Choosing N-representability conditions beyond P, Q and G: the valence electrons of MgS⁺ at 2.23 Å

MgS⁺, with its nuclei 2.23 Å apart along z. We keep 7 electrons in 8 localized ROHF/cc-pVDZ orbitals of the doublet, and freeze the other 20. Filled in the mean field: 1 = σ(Mg–S), 2 = sp(S), 3 = px(S). Half filled: 4 = py(S). Empty: 5 = sp(Mg), 6 = py(Mg), 7 = px(Mg), 8 = σ*(Mg–S).

H = Σ h_pq E_pq + ½ Σ (pq|rs)(E_pq E_rs − δ_qr E_ps), where E_pq = a_p†a_q + b_p†b_q, and a and b annihilate up and down electrons. Our bounds are for this finite model, defined by these rounded integrals, with h_pq = h_qp, (pq|rs) = (qp|rs) = (rs|pq) and all others zero. Repulsion integrals under 10 were replaced by their mean field. All energies are in millihartree.
h11 = −3141, h22 = −3311, h33 = −2930, h44 = −2971, h55 = −1389, h66 = −1558, h77 = −1576, h88 = −2129, h12 = −333, h15 = 165, h18 = 477, h25 = −195, h28 = 21, h37 = 290, h46 = 229, h58 = −111
(11|11) = 514, (11|22) = 354, (11|33) = 400, (11|44) = 404, (11|55) = 203, (11|66) = 240, (11|77) = 243, (11|88) = 354, (22|22) = 558, (22|33) = 433, (22|44) = 443, (22|55) = 152, (22|66) = 185, (22|77) = 192, (22|88) = 293, (33|33) = 444, (33|44) = 404, (33|55) = 166, (33|66) = 199, (33|77) = 213, (33|88) = 304, (44|44) = 461, (44|55) = 164, (44|66) = 206, (44|77) = 203, (44|88) = 306, (55|55) = 308, (55|66) = 234, (55|77) = 233, (55|88) = 199, (66|66) = 253, (66|77) = 224, (66|88) = 230, (77|77) = 251, (77|88) = 232, (88|88) = 290
(12|12) = 17, (13|13) = 48, (14|14) = 47, (15|15) = 10, (16|16) = 11, (17|17) = 11, (18|18) = 67, (23|23) = 71, (24|24) = 75, (27|27) = 11, (28|28) = 26, (34|34) = 24, (37|37) = 23, (38|38) = 15, (46|46) = 17, (48|48) = 14, (56|56) = 25, (57|57) = 24, (67|67) = 14, (68|68) = 34, (78|78) = 34
(11|12) = 39, (11|15) = −38, (11|18) = −79, (11|25) = 20, (11|28) = −40, (11|37) = −29, (11|46) = −23, (22|12) = 11, (22|15) = −23, (22|18) = −89, (22|25) = 53, (22|28) = 37, (22|37) = −73, (22|46) = −62, (33|12) = 35, (33|15) = −27, (33|18) = −78, (33|25) = 33, (33|37) = −59, (33|46) = −41, (44|12) = 37, (44|15) = −27, (44|18) = −83, (44|25) = 35, (44|37) = −52, (44|46) = −52, (55|15) = 19, (55|18) = 21, (55|25) = −16, (55|28) = −19, (55|37) = 14, (55|46) = 11, (55|58) = 14, (66|18) = 19, (66|28) = −22, (66|46) = 12, (66|58) = 13, (77|18) = 16, (77|28) = −21, (77|37) = 12, (77|58) = 12, (88|12) = 16, (88|15) = −17, (88|18) = −30, (88|25) = 12, (88|28) = −21, (88|37) = −13, (88|46) = −10
(12|18) = −21, (12|28) = −14, (13|23) = 34, (13|27) = −14, (13|78) = 22, (14|24) = 35, (14|26) = −12, (14|48) = −11, (14|68) = 20, (16|68) = 17, (17|78) = 16, (18|25) = −14, (18|37) = 29, (18|46) = 25, (23|27) = −26, (24|26) = −23, (25|37) = −11, (26|68) = −10, (27|78) = −10, (37|46) = 15, (56|68) = 15, (57|78) = 15

How cheaply can we bound the energy E of the lowest doublet to within 0.2? The variational 2-RDM (two-electron reduced density matrix) lower bound, or bootstrap, is a semidefinite program. Its unknowns are the one- and two-body moments (expectation values), and it minimizes ⟨H⟩ under conditions that the true state meets. The moments that it finds, the minimizer, need not be those of any state. They can be taken real, and averaged over spin rotations and the changes of orbitals' signs that leave H unchanged. For an open shell, averaging over rotations makes the program smaller but the bound weaker. We start with the sum rules ⟨N⟩ = 7, ⟨E_pq N⟩ = 7⟨E_pq⟩ and ⟨S²⟩ = ¾, and with ⟨O†O⟩ ≥ 0 for every O that removes two electrons (the P condition), adds two (Q) or moves one (G). At each step we try further conditions, going on to larger ones, up to a limit, if none gains much. We shortlist them by their results, and from that list keep the cheapest that meets the target, or else the cheapest that gains at least half as much as the best.

For orbital 1, say, α1 = a1†a1, β1 = b1†b1, α1′ = 1 − α1, n1 = E11, m1 = 2 − n1, q1 = n1 − 1, S1 is its spin, and z1 and s1 project on zero and single occupation. A configuration lists the number of electrons in each orbital. The upper bound comes from a trial state, here the lowest doublet eigenvector, at −13404.432. Its main configurations, with their weights rounded down, are 22210000 96.3%, 12110011 0.66%, 02210002 0.52%, 12210001 0.24%, 22110010 0.23%, 12200101 0.19%. Numbers are computed in floating point unless they are called proved. Proved bounds are rounded outwards. Unproved energies and gains can be off by 1 in their last digit, as we round them so that they add up. Working uses the printed numbers, an expectation value given without working uses the unrounded moments, and a 0 may be a small number rounded.

Step 1. P, Q and G give −13409.779, which leaves a gap of 5.347. We show a few of the moments, rounded, in units of 10⁻⁴. We mostly pick ones that differ a lot from the trial state's, or that a test below depends on.
moment | meaning | trial state | minimizer
m3 | holes in px(S) | 175 | 4339
q4 | excess electrons in py(S) | −29 | 4052
s4 | py(S) singly occupied | 9950 | 5868
m3q4 | holes in px(S) times excess electrons in py(S) | −12 | 4109
S4·S6 | spin correlation of py(S) and py(Mg) | 0 | −97
E64 | an electron from py(S) to py(Mg) | 159 | 776
E81E64 | electrons from σ(Mg–S) to σ*(Mg–S) and from py(S) to py(Mg) | −597 | −1124
Against the trial state, the minimizer changes the terms of H that move no electrons by +11.72. Among the others, it saves most on moving an electron from py(S) to py(Mg) (−2.85), then two electrons from σ(Mg–S) and py(S) to py(Mg) and σ*(Mg–S) (−2.64), then an electron from σ(Mg–S) to σ*(Mg–S) (−1.87).

Erdahl's T1 condition is ⟨O†O + OO†⟩ ≥ 0 for any sum O of products of three annihilators. The three-body terms cancel. T2 is like T1, but for products of a creator followed by two annihilators. The negative eigenvalues of the whole T1 matrix, over spin orbitals, add up to −1174 in those units, with most weight on products of the orbitals 138 (5%), 348 (5%), 148 (5%) and 446 (5%). Those of T2 add up to −3491, led by 8†18 (4%), 8†48 (3%), 3†18 (3%) and 4†18 (2%).

To find the numbered tests, we scan thousands of simple inequalities at the minimizer, and pick a few that it breaks, favouring short ones with a large estimated gain. For contrast, we sometimes add one that it meets.

(1) The spin of px(Mg) can't pair fully with px(S) and py(S) at once. They have spin j ≤ 1, and its product with a spin ½ is at least −(j + 1)/2. So S7·(S3 + S4) ≥ −s7.
⟨s7 + S3·S7 + S4·S7⟩ = 129 + (−92) + (−24) = 13, so it holds. The trial state gives 25.2.

Braces limit O to some orbitals. Three sets in braces give the orbitals for each of O's three factors. Doublet or quartet limits O to that spin. We can ask that a few orbitals have a positive reduced density matrix, with only the electron numbers and spins that the other orbitals can complete. Its higher moments are new unknowns, shared with any other condition on those orbitals.
A condition's cost is its number of Lagrange multipliers: one for an equation or inequality, and r(r + 1)/2 for each spin block with r rows, which makes 6304 for P, Q and G. Its least eigenvalue is that of its matrix at the current minimizer, in the moments' units, with a row for each distinct product of operators. Its gain is the rise in the bound when we add it and solve again. A density matrix has a row for each allowed state. Higher moments are chosen to make the least eigenvalue as large as possible, even where kept conditions share them.
To search for good orbitals for a type of condition, we estimate the gains of many choices, solve with up to three of the most promising, and list the best. Other candidates may just take the orbitals of a numbered test. In all we solve with 8 conditions, and list 5.
condition | cost | least eigenvalue | gain
quartet T2 on {1,2,5,8}†{1,8}{2,8} | 78 | −8.1 | 0.116
(1) for every choice of orbitals | 168 | – | 0.000
T1 on {3,4,6,7} | 220 | −21 | 0.136
doublet T2 on {3,7,8}†{1,5}{3,8} | 300 | −32 | 0.152
density matrices of {1,2,5}, {1,2,8} and {1,4,8} | 315 | −2.4 | 0.664
We keep the density matrices of {1,2,5}, {1,2,8} and {1,4,8}, and the gap falls to 4.683.

Step 2.
moment | meaning | trial state | minimizer
q4 | excess electrons in py(S) | −29 | 4505
s4 | py(S) singly occupied | 9950 | 5428
m3q4 | holes in px(S) times excess electrons in py(S) | −12 | 4580
S3·S4 | spin correlation of px(S) and py(S) | 9 | 60
E64 | an electron from py(S) to py(Mg) | 159 | 864

The negative eigenvalues of T1 add up to −905, led by 127 (6%), 138 (5%), 446 (5%) and 337 (5%). Those of T2 add up to −2570, led by 2†12 (3%), 3†18 (3%), 8†18 (2%) and 1†34 (2%).

(2) Let T = S4 + S6 + S7, the spin of py(S), py(Mg) and px(Mg), and X = s4 − s6 − s7. If just 4 is singly occupied, X = 1 and a spin is left over, so T² ≥ ¾. Otherwise X ≤ 0. So T² ≥ ¾X.
⟨T² − ¾X⟩ = ⟨(3/2) s6 + (3/2) s7 + 2 S4·S6 + 2 S4·S7 + 2 S6·S7⟩ = (3/2)(169) + (3/2)(121) + 2(−121) + 2(−24) + 2(3) = 151, so it holds. The trial state gives 258.

(3) This tests the amplitude for moving two electrons from px(S) and py(Mg) to py(S) and px(Mg) with the T1 operators u = a3b4a7, v = b3a4a7 and w = a3b3a6, writing (u,v) for ⟨u†v + vu†⟩.
(u,u) = ⟨α3β4α7 + α3′β4′α7′⟩ = ⟨¼ m3 + ¼ n7 − ¼ m3q4 − ¼ m3n7 + ¼ q4n7 − ⅓ S3·S4 + ⅓ S3·S7 − ⅓ S4·S7⟩ = ¼(4844) + ¼(165) − ¼(4580) − ¼(200) + ¼(46) − ⅓(60) + ⅓(−87) − ⅓(−24) = 27.75
(v,v) = ⟨β3α4α7 + β3′α4′α7′⟩ = ⟨¼ m3 + ¼ n7 − ¼ m3q4 − ¼ m3n7 + ¼ q4n7 − ⅓ S3·S4 − ⅓ S3·S7 + ⅓ S4·S7⟩ = ¼(4844) + ¼(165) − ¼(4580) − ¼(200) + ¼(46) − ⅓(60) − ⅓(−87) + ⅓(−24) ≈ 70
(w,w) = ⟨α3β3α6 + α3′β3′α6′⟩ = ⟨½ n6 + z3 − ½ m3n6⟩ = ½(201) + 39 − ½(160) = 59.5
(u,v) = ⟨−a3†b4†b3a4⟩ = ⟨⅔ S3·S4⟩ = ⅔(60) = 40
(u,w) = ⟨a7†b4†b3a6⟩ = ⟨⅓ E43E76 + ⅙ E73E46⟩ = ⅓(−95) + ⅙(167) ≈ −3.8
(v,w) = ⟨−a4†a7†a6a3⟩ = ⟨−⅙ E43E76 + ⅙ E73E46⟩ = −⅙(−95) + ⅙(167) ≈ 44
For O = 5u − 4v + 3w, (O,O) = 25(27.75) + 16(70) + 9(59.5) − 40(40) + 30(−3.8) − 24(44) ≈ −421, which is impossible. The trial state gives 729. Mixing in 421/1150 ≈ 37% of the trial state would repair it, so alone it can close at most that much of the gap.

T2′ extends T2 by letting each of its two squares add its own single annihilators, on any of the same orbitals, to O. Three-positivity is ⟨O†O⟩ ≥ 0 for every O with terms of degree one and three, with the three-body moments as new unknowns.
We solve with 29 conditions, and list 12. From a long list like this one we also drop some at random, but never the best of all.
condition | cost | least eigenvalue | gain
(3) alone | 1 | – | 0.020
density matrix of {2,3,7} | 105 | −0.50 | 0.079
T1 on {3,4,6,7} | 220 | −17 | 0.110
density matrices of all pairs | 420 | −0.31 | 0.000
T1 on {1,2,3,7,8} | 875 | −25 | 0.254
T1 on {1,3,4}{2,3,4}{2,6,7} | 900 | −18 | 0.211
density matrix of {1,2,3,7} | 944 | −0.39 | 0.550
three-positivity on {2,3,7} | 1094 | −4.0 | 0.066
T2′ on {1,2,5,8}†{3,7}{1,2,8} | 2130 | −33 | 0.286
T1 on {1,2,3,4,6,7} | 2695 | −22 | 0.374
T2′ on {1,2,5,8} | 2928 | −8.8 | 0.150
T1 on {1,2,3,4}{1,2,3,4,6,8}{2,3,4,6,7,8} | 5645 | −31 | 0.982
We keep the density matrix of {1,2,3,7}, and the gap falls to 4.133.

Step 3.
moment | meaning | trial state | minimizer
q4 | excess electrons in py(S) | −29 | 3943
s4 | py(S) singly occupied | 9950 | 5999
m3q4 | holes in px(S) times excess electrons in py(S) | −12 | 3999
E64 | an electron from py(S) to py(Mg) | 159 | 788
E81E64 | electrons from σ(Mg–S) to σ*(Mg–S) and from py(S) to py(Mg) | −597 | −1144

The negative eigenvalues of T1 add up to −668, led by 446 (7%), 347 (5%), 138 (5%) and 127 (5%). Those of T2 add up to −1728, led by 3†18 (3%), 6†46 (3%), 2†12 (2%) and 8†18 (2%).

(4) This tests the amplitude for moving two electrons from px(S) and py(Mg) to py(S) and px(Mg) with the T1 operators u = a3b4a6, v = b3a4a6, w = a4b4a7 and x = a3a4b4.
(u,u) = ⟨α3β4α6 + α3′β4′α6′⟩ = ⟨¼ m3 + ¼ n6 − ¼ m3q4 − ¼ m3n6 + ¼ q4n6 − ⅓ S3·S4 + ⅓ S3·S6 − ⅓ S4·S6⟩ = 81
(v,v) = ⟨β3α4α6 + β3′α4′α6′⟩ = ⟨¼ m3 + ¼ n6 − ¼ m3q4 − ¼ m3n6 + ¼ q4n6 − ⅓ S3·S4 − ⅓ S3·S6 + ⅓ S4·S6⟩ = 26
(w,w) = ⟨α4β4α7 + α4′β4′α7′⟩ = ⟨½ − ½ q4 − ½ s4 + ½ q4n7⟩ = 34
(x,x) = ⟨α3α4β4 + α3′α4′β4′⟩ = ⟨½ + ½ q4 − ½ s4 − ½ m3q4⟩ = 1973
(u,v) = ⟨−a3†b4†b3a4⟩ = ⟨⅔ S3·S4⟩ = 41
(u,w) = ⟨a4†a7†a6a3⟩ = ⟨⅙ E43E76 − ⅙ E73E46⟩ = −40
(u,x) = ⟨a6†a4α3′ − a6†a4β4⟩ = ⟨−½ E64 + ½ E64m4 + ⅙ E64m3 + ⅙ E63E34⟩ = −188
(v,w) = ⟨−a7†b4†b3a6⟩ = ⟨−⅓ E43E76 − ⅙ E73E46⟩ = 1
(v,x) = ⟨−a6†b3†b4a3⟩ = ⟨⅙ E64m3 − ⅓ E63E34⟩ = −72
(w,x) = ⟨−a7†a3 + a7†a3α4 + a7†a3β4⟩ = ⟨½ E73q4⟩ = −35
For O = 12u − 12v + 11w + x, (O,O) = 144(81) + 144(26) + 121(34) + 1973 − 288(41) + 264(−40) + 24(−188) − 264(1) − 24(−72) + 22(−35) = −4691, which is impossible. The trial state gives 10036. So alone it can close at most 4691/14727 ≈ 32% of the gap.

We solve with 13 conditions, and list 10.
condition | cost | least eigenvalue | gain
(4) alone | 1 | – | 0.034
(4) with any coefficients | 10 | −12 | 0.035
density matrices of {1,2,4}, {1,2,6}, {1,3,4} and {1,3,5} | 420 | −0.14 | 0.006
density matrix of {1,2,4,6} | 944 | −0.34 | 0.494
density matrices of {1,2,4,6} and {1,2,5,8} | 1888 | −0.34 | 0.867
doublet T2 on {1,2,6,8}†{1,2,4,6,8}{1,2,4,6,8} | 5050 | −9.9 | 0.148
T1 on {1,2,3,4,6,7,8} | 6958 | −30 | 0.750
T2 on {1,2,4,5,6}†{1,2,4,6}{1,2,5,8} | 12015 | −14 | 0.288
all of T1 | 15792 | −38 | 1.225
T2 on {1,2,4,5,6,8} | 27531 | −19 | 0.925
We keep the density matrices of {1,2,4,6} and {1,2,5,8}, and the gap falls to 3.266.

Step 4.
moment | meaning | trial state | minimizer
q4 | excess electrons in py(S) | −29 | 4711
s4 | py(S) singly occupied | 9950 | 5218
m3q4 | holes in px(S) times excess electrons in py(S) | −12 | 4767
E64 | an electron from py(S) to py(Mg) | 159 | 858
E81E64 | electrons from σ(Mg–S) to σ*(Mg–S) and from py(S) to py(Mg) | −597 | −1171
Against the trial state, the minimizer changes the terms of H that move no electrons by +10.49. Among the others, it saves most on moving an electron from py(S) to py(Mg) (−3.02), then two electrons from σ(Mg–S) and py(S) to py(Mg) and σ*(Mg–S) (−2.87), then an electron from σ(Mg–S) to sp(S) (−1.94).

The negative eigenvalues of T1 add up to −625, led by 346 (7%), 138 (6%), 337 (6%) and 348 (6%). Those of T2 add up to −1380, led by 3†18 (5%), 1†34 (3%), 8†18 (3%) and 4†18 (2%).

(5) This tests the amplitude for moving two electrons from px(S) and py(Mg) to py(S) and px(Mg) with the T1 operators u = b3a4a6, v = a3b4a6, w = a4b4a7 and x = a3a4b4.
(u,u) = ⟨β3α4α6 + β3′α4′α6′⟩ = ⟨¼ m3 + ¼ n6 − ¼ m3q4 − ¼ m3n6 + ¼ q4n6 − ⅓ S3·S4 − ⅓ S3·S6 + ⅓ S4·S6⟩ = 15
(v,v) = ⟨α3β4α6 + α3′β4′α6′⟩ = ⟨¼ m3 + ¼ n6 − ¼ m3q4 − ¼ m3n6 + ¼ q4n6 − ⅓ S3·S4 + ⅓ S3·S6 − ⅓ S4·S6⟩ = 77
(w,w) = ⟨α4β4α7 + α4′β4′α7′⟩ = ⟨½ − ½ q4 − ½ s4 + ½ q4n7⟩ = 44
(x,x) = ⟨α3α4β4 + α3′α4′β4′⟩ = ⟨½ + ½ q4 − ½ s4 − ½ m3q4⟩ = 2362
(u,v) = ⟨−a3†b4†b3a4⟩ = ⟨⅔ S3·S4⟩ = 41
(u,w) = ⟨−a7†b4†b3a6⟩ = ⟨−⅓ E43E76 − ⅙ E73E46⟩ = 2
(u,x) = ⟨−a6†b3†b4a3⟩ = ⟨⅙ E64m3 − ⅓ E63E34⟩ = −88
(v,w) = ⟨a4†a7†a6a3⟩ = ⟨⅙ E43E76 − ⅙ E73E46⟩ = −38
(v,x) = ⟨a6†a4α3′ − a6†a4β4⟩ = ⟨−½ E64 + ½ E64m4 + ⅙ E64m3 + ⅙ E63E34⟩ = −202
(w,x) = ⟨−a7†a3 + a7†a3α4 + a7†a3β4⟩ = ⟨½ E73q4⟩ = −49
For O = 20u − 16v − 12w − x, (O,O) = 400(15) + 256(77) + 144(44) + 2362 − 640(41) − 480(2) − 40(−88) + 384(−38) + 32(−202) + 24(−49) = −11502, which is impossible. The trial state gives 23223.

We solve with 8 conditions, and list 7.
condition | cost | least eigenvalue | gain
T1 on {3,4,6,7} | 220 | −25 | 0.101
density matrix of {1,3,7,8} | 944 | −0.58 | 0.293
quartet T2 on {1,2,4,5,6,8} | 4095 | −19 | 0.149
all of T1 | 15792 | −41 | 0.811
quartet T2 | 25200 | −20 | 0.393
doublet T2 on {1,3,5,6,7,8}†{4,6,7,8}{1,2,3,4,6,8} | 27495 | −28 | 0.209
T2 on {1,2,3,4,5,6,7,8}†{1,3,4,6,7,8}{1,2,3,4,6,7,8} | 88116 | −36 | 0.723
We keep all of T1, and the gap falls to 2.455.

Step 5.
moment | meaning | trial state | minimizer
m3 | holes in px(S) | 175 | 4629
q4 | excess electrons in py(S) | −29 | 4327
s4 | py(S) singly occupied | 9950 | 5594
E64 | an electron from py(S) to py(Mg) | 159 | 779
E81E64 | electrons from σ(Mg–S) to σ*(Mg–S) and from py(S) to py(Mg) | −597 | −1102

The negative eigenvalues of T2 add up to −267, led by 2†12 (5%), 3†18 (3%), 8†18 (3%) and 7†78 (3%).

(6) W = 8 S4·S6 + 5 S3·S6 vanishes unless py(Mg) has an unpaired electron. If only orbital 4 has one too, W ≥ −6, and if only 3 has, W ≥ −15/4. If both have, W is 13/4 in the quartet and −27/4 or ¼ in the doublets. So W ≥ −(27/4) s6.
⟨(27/4) s6 + 8 S4·S6 + 5 S3·S6⟩ = (27/4)(147) + 8(−93) + 5(−15) ≈ 173, so it holds. The trial state gives 341.

condition | cost | least eigenvalue | gain
(6) alone | 1 | – | 0.000
density matrices of all pairs | 420 | 0.25 | 0.000
three-positivity on {1,2,4,6,8} | 21330 | −11 | 0.428
T2 on {1,2,3,4,5,6,7,8}†{1,3,4,6,7,8}{1,2,3,4,6,7,8} | 88116 | −8.1 | 0.221
doublet T2 on {1,2,3,4,6,7,8}†{1,2,4,6,7,8}{1,2,3,4,5,6,7,8} | 88410 | −11 | 0.249
We keep three-positivity on {1,2,4,6,8}, and the gap falls to 2.027.

In one more step we solve with 4 conditions, but the one that we would keep narrows the gap by only 6%. We stop without it.

These five additions cost 40269, and fall short of the target. Leaving out each addition in turn would lose 0.007, 0.136, 0.218, 0.569 and 0.428. For comparison, P, Q and G would leave 3.384 with all of T1 at a cost of 15792, or 0.807 with all of T2′ at a cost of 164856.

For the member of the multiplet with Sz = S, which S₊ annihilates, instead of the average over rotations, P, Q and G alone would cost 18200 and leave an energy gap of 2.707.

For the conditions that we kept, the Lagrange multipliers write H as a constant plus terms with nonnegative expectation values (a sum-of-squares certificate, too long to print). Rounding them and the trial state, checking in exact arithmetic and rounding the result outwards proves −13406.460 ≤ E ≤ −13404.432.
Evaluating the certificate in the trial state shows where the remaining gap is, rounded so as to add up: 0.244 in P, 0.023 in Q, 0.494 in G, 0.031 in the density matrices of {1,2,5}, {1,2,8} and {1,4,8}, 0.220 in the density matrix of {1,2,3,7}, 0.123 in the density matrices of {1,2,4,6} and {1,2,5,8}, 0.617 in all of T1 and 0.275 in three-positivity on {1,2,4,6,8}.